Lowest level of a polyomino of 13 squares with repulsive, free and hard walls

A B C ·
D E F ·
G H I ·
J K L M

In the union of these 13 unit squares, a particle has the energy ∫|∇ψ|² + ∮αψ², so that ∂ψ/∂n + αψ = 0 on the boundary. Here α = ∞ (hard, ψ = 0) along the top of M; α = 0 (free, or Neumann) along the bottom of JKLM and the top of ABC; and α = 2 on every other wall. Bound the lowest eigenvalue λ, in the continuum. How does λ respond to a change of one wall?

Bounds are rounded outwards (lower ones down, upper ones up). Gaps come from the printed bounds.

Along a straight run of squares, the energy per unit probability is at least the lowest level of an interval with the same length and end coefficients.

direction | runs | length | α at the ends | level ≥
along x | ABC, DEF, GHI | 3 | 2, 2 | 0.631
along x | JKLM | 4 | 2, 2 | 0.399
along y | ADGJ, BEHK, CFIL | 4 | 0, 0 | 0
along y | M | 1 | 0, ∞ | 2.467

No square's two runs are cheaper than J's, so slicing gives λ ≥ 0.399.

From above, try a piecewise bilinear ψ with these corner values:

 8 20 20  8  ·
 8 20 20  8  ·
 8 19 18  8  ·
 7 18 17  0  0
 7 17 16  8  1

Summed over A to M, ∫|∇ψ|² = (864 + 0 + 864 + 796 + 16 + 736 + 732 + 12 + 1264 + 664 + 12 + 1092 + 244)/6 = 1216 and ∫ψ² = (7488 + 14400 + 7488 + 7204 + 13348 + 6928 + 6450 + 11670 + 4780 + 5734 + 10410 + 4308 + 292)/36 = 8375/3. The integral of ψ² is 383 where α = 2. So λ ≤ 5946/8375 ≤ 0.7100.

Hersch's method gives each shared edge its own number p, and adds p∫ψ² over that edge to the energy on one side and −p∫ψ² on the other, which changes nothing in total. Each square then separates into intervals with these Robin coefficients at their ends (α at walls), and λ is at least the lowest square's level. The table gives each interval's two coefficients and its ground state, with rounded constants and coordinates measured within the square, and adds up the exact levels, each rounded down.

square | x ends: ground state | y ends: ground state | level ≥
A | (2, −0.33): sin(0.799x + 0.38) | (−0.02, 0): cosh(0.142(1−y)) | 0.638 − 0.021 = 0.617
B | (0.33, 0.33): cos(0.791x − 0.40) | (−0.01, 0): cosh(0.100(1−y)) | 0.625 − 0.011 = 0.614
C | (−0.33, 2): sin(0.799(1−x) + 0.38) | (−0.02, 0): cosh(0.142(1−y)) | 0.638 − 0.021 = 0.617
D | (2, −0.34): sin(0.788x + 0.38) | (−0.02, 0.02): exp(−0.02y) | 0.621 − 0.001 = 0.620
E | (0.34, 0.33): cos(0.796x − 0.40) | (−0.03, 0.01): cosh(0.143(1−y) + 0.070) | 0.634 − 0.021 = 0.613
F | (−0.33, 2): sin(0.799(1−x) + 0.38) | (−0.03, 0.02): cosh(0.103(1−y) + 0.20) | 0.638 − 0.011 = 0.627
G | (2, −0.34): sin(0.788x + 0.38) | (−0.02, 0.02): exp(−0.02y) | 0.621 − 0.001 = 0.620
H | (0.34, 0.3): cos(0.779x − 0.41) | (−0.02, 0.03): cos(0.0968y + 0.20) | 0.606 + 0.009 = 0.615
I | (−0.3, 2): sin(0.831(1−x) + 0.39) | (−0.1, 0.03): cosh(0.273(1−y) + 0.11) | 0.689 − 0.075 = 0.614
J | (2, −0.35): sin(0.777x + 0.37) | (0, 0.02): cos(0.141y) | 0.603 + 0.019 = 0.622
K | (0.35, 0.28): cos(0.773x − 0.43) | (0, 0.02): cos(0.141y) | 0.597 + 0.019 = 0.616
L | (−0.28, 1.39): sin(0.722(1−x) + 0.48) | (0, 0.1): cos(0.311y) | 0.520 + 0.096 = 0.616
M | (−1.39, 2): sinh(1.35(1−x) + 0.82) | (0, ∞): cos(πy/2) | −1.836 + 2.467 = 0.631

Hence λ ≥ 0.613, set by E. Subdividing tightens this. Each row below uses the optimal p on its grid for the lower bound, and Rayleigh–Ritz with piecewise biquadratic functions for the upper one. Graded parts grow as 1:3:5:… from both ends.

parts per side | numbers p | functions | lower | upper | gap/upper | time
1 | 18 | 66 | 0.618 | 0.652 | 5.2% | 10 ms
2 equal | 88 | 236 | 0.624 | 0.646 | 3.4% | 30 ms
4 graded | 384 | 888 | 0.630 | 0.641 | 1.7% | 50 ms
8 graded | 1600 | 3440 | 0.6344 | 0.6389 | 0.70% | 0.2 s
16 graded | 6528 | 13536 | 0.6362 | 0.6382 | 0.31% | 1.1 s

With a single wall changed, the same two methods give these enclosures of λ, for each of the six walls.

wall | α | lower | upper
top of M | ∞ → 0 | 0.5672 | 0.5675
bottom of JKLM | 0 → ∞ | 0.7903 | 0.7910
top of ABC | 0 → ∞ | 0.7881 | 0.7929
right of M | 2 → 0 | 0.6314 | 0.6344
left of ADGJ | 2 → 0 | 0.2048 | 0.2059
right of CFI | 2 → 0 | 0.3136 | 0.3178